Stacking of close-packed layers, with J₁, J₂, J₃, K and L

An infinite stack of close-packed layers has each layer in position A, B or C, unlike the one below. Let σᵢ = +1 if the step to layer i is A→B, B→C or C→A, and −1 otherwise. The energy is the sum over i of w = −J₁σᵢ₋₁σᵢ − J₂σᵢ₋₂σᵢ − J₃σᵢ₋₃σᵢ − Kσᵢ₋₃σᵢ₋₂σᵢ₋₁σᵢ − Lσᵢ₋₄σᵢ₋₃σᵢ₋₁σᵢ. Bound the least energy per layer, E₀, over all sequences, for (J₁, J₂, J₃, K, L) = (−1, −2, −1, −2, −2), (−5, −1, −1, −5, −1) and (−2, 2, 1, −1, −1).

Call a layer h if its two neighbours have the same position, and c otherwise. Then σ changes sign exactly at the h layers, so the letters fix every term. A sequence is a walk v → v′ on 8 states, the last three symbols, and w(x) is the cost of appending x. For any function u, u(v′) − u(v) telescopes, so E₀ ≥ min [w + u(v′) − u(v)] over all steps. Any cycle's mean cost is an upper bound, and the best u reaches the minimum mean cycle.

For (−1, −2, −1, −2, −2), no step is cheaper than appending h to ccc, so E₀ ≥ −1 − 2 − 1 − 2 − 2 = −8.

v | w(c) | w(h)
ccc | 8 | −8
cch | 2 | −2
chc | 2 | −2
chh | 0 | 0
hcc | 4 | −4
hch | −2 | 2
hhc | −2 | 2
hhh | −4 | 4

Write the state as abd, with c = +1 and h = −1. A linear program finds the best polynomial u of each degree.
Karp's algorithm finds the cycle (cchhh) = 10H, which gives E₀ ≤ −12/5. Gaps are relative to the full range of the energy per layer, from the minimum to the maximum mean cycle, 52/5.
Degree 1, 3 coefficients: u = −d gives E₀ ≥ −6, a gap of 35%.
Degree 2, 6 coefficients: u = (−b − 2d − 3ad)/2 gives E₀ ≥ −3, a gap of 5.8%.
Degree 3, 7 coefficients: u = (ab − 2b − 3d − 9ad − 2abd)/5 gives E₀ ≥ −12/5. Then no excess Δ = w + u(v′) − u(v) + 12/5 is negative:

v | u | Δ(c) | Δ(h)
ccc | −3 | 52/5 | 0
cch | 13/5 | 0 | 0
chc | −9/5 | 36/5 | 0
chh | 11/5 | 8/5 | 0
hcc | 1 | 12/5 | 0
hch | −11/5 | 4/5 | 44/5
hhc | 7/5 | 0 | 4/5
hhh | −1/5 | 0 | 32/5

Δ vanishes along hhh → hhc → hcc → cch → chh → hhh, which repeats (cchhh), the polytype 10H with layers ABCACACBAB, so E₀ = (J₁ − J₂ + J₃ + 3K + 3L)/5 = −12/5. No other cycle ties. A cheapest fault, …(cchhh) cchhcchhh (cchhh)…, pays 8/5 on chh → hhc. Now vary J₃ alone. As E₀ is concave, certificates at the crossings and limits (not shown) prove the whole table.

a ground state | E₀ | range
(cch) = 6H | 1 + J₃ | J₃ ≤ −4
(cchhh) = 10H | (J₃ − 11)/5 | −4 ≤ J₃ ≤ 1
(ccchh) = 5H | (−9 − J₃)/5 | 1 ≤ J₃ ≤ 8/3
(chh) = 9R | (1 − 3J₃)/3 | J₃ ≥ 8/3

For (−5, −1, −1, −5, −1), no step is cheaper than appending h to ccc, so E₀ ≥ −5 − 1 − 1 − 5 − 1 = −13.

v | w(c) | w(h)
ccc | 13 | −13
cch | 9 | −9
chc | 1 | −1
chh | 1 | −1
hcc | 11 | −11
hch | 7 | −7
hhc | −1 | 1
hhh | −1 | 1

Karp's algorithm finds the cycle (cchh) = 12R, which gives E₀ ≤ −5. Gaps are relative to the full range, 18.
Degree 1, 3 coefficients: u = −3b − 3d gives E₀ ≥ −7, a gap of 11%.
Degree 2, 6 coefficients: u = −2b − 3d − 2ad gives E₀ ≥ −5. Then no excess Δ = w + u(v′) − u(v) + 5 is negative:

v | u | Δ(c) | Δ(h)
ccc | −7 | 18 | 2
cch | 3 | 8 | 0
chc | −3 | 6 | 6
chh | 7 | 0 | 0
hcc | −3 | 12 | 0
hch | −1 | 10 | 6
hhc | 1 | 0 | 4
hhh | 3 | 2 | 6

Δ vanishes along chh → hhc → hcc → cch → chh, which repeats (cchh), the polytype 12R with layers ABCACABCBCAB, so E₀ = K = −5. No other cycle ties. A cheapest fault, …(cchh) hcchh (cchh)…, pays 2 on hhh → hhc. Now vary J₃ alone.

a ground state | E₀ | range
(cch) = 6H | (2 + 3J₃)/3 | J₃ ≤ −19/3
(cchhh) = 10H | (J₃ − 22)/5 | −19/3 ≤ J₃ ≤ −3
(cchh) = 12R | −5 | −3 ≤ J₃ ≤ 7/3
(chh) = 9R | (−8 − 3J₃)/3 | J₃ ≥ 7/3

For (−2, 2, 1, −1, −1), no step is cheaper than appending h to cch, so E₀ ≥ −2 − 2 − 1 − 1 − 1 = −7.

v | w(c) | w(h)
ccc | 1 | −1
cch | 7 | −7
chc | 1 | −1
chh | 3 | −3
hcc | −1 | 1
hch | 5 | −5
hhc | −1 | 1
hhh | 1 | −1

Karp's algorithm finds the cycle (ccchhh) = 12H, which gives E₀ ≤ −2. Gaps are relative to the full range, 5.
Degree 1, 3 coefficients: u = −3b/2 gives E₀ ≥ −4, a gap of 40%.
Degree 2, 6 coefficients: u = (2bd − a − 3b − d)/2 gives E₀ ≥ −2. Then no excess Δ = w + u(v′) − u(v) + 2 is negative:

v | u | Δ(c) | Δ(h)
ccc | −3/2 | 3 | 0
cch | −5/2 | 11 | 0
chc | −1/2 | 3 | 0
chh | 5/2 | 3 | 0
hcc | −1/2 | 0 | 1
hch | −3/2 | 8 | 1
hhc | 1/2 | 0 | 1
hhh | 7/2 | 0 | 1

Δ vanishes along hhh → hhc → hcc → ccc → cch → chh → hhh, which repeats (ccchhh), the polytype 12H with layers ABCABABACBAB, so E₀ = (K + 3L − J₂)/3 = −2. No other cycle ties. A cheapest fault, …(ccchhh) h (ccchhh)…, pays 1 on hhh → hhh. Now vary K alone.

a ground state | E₀ | range
(cchh) = 12R | K | K ≤ −3
(cchhh) = 10H | (3K − 6)/5 | −3 ≤ K ≤ −7/4
(ccchhh) = 12H | (K − 5)/3 | −7/4 ≤ K ≤ −1/4
(h) = 2H | −2 − K | K ≥ −1/4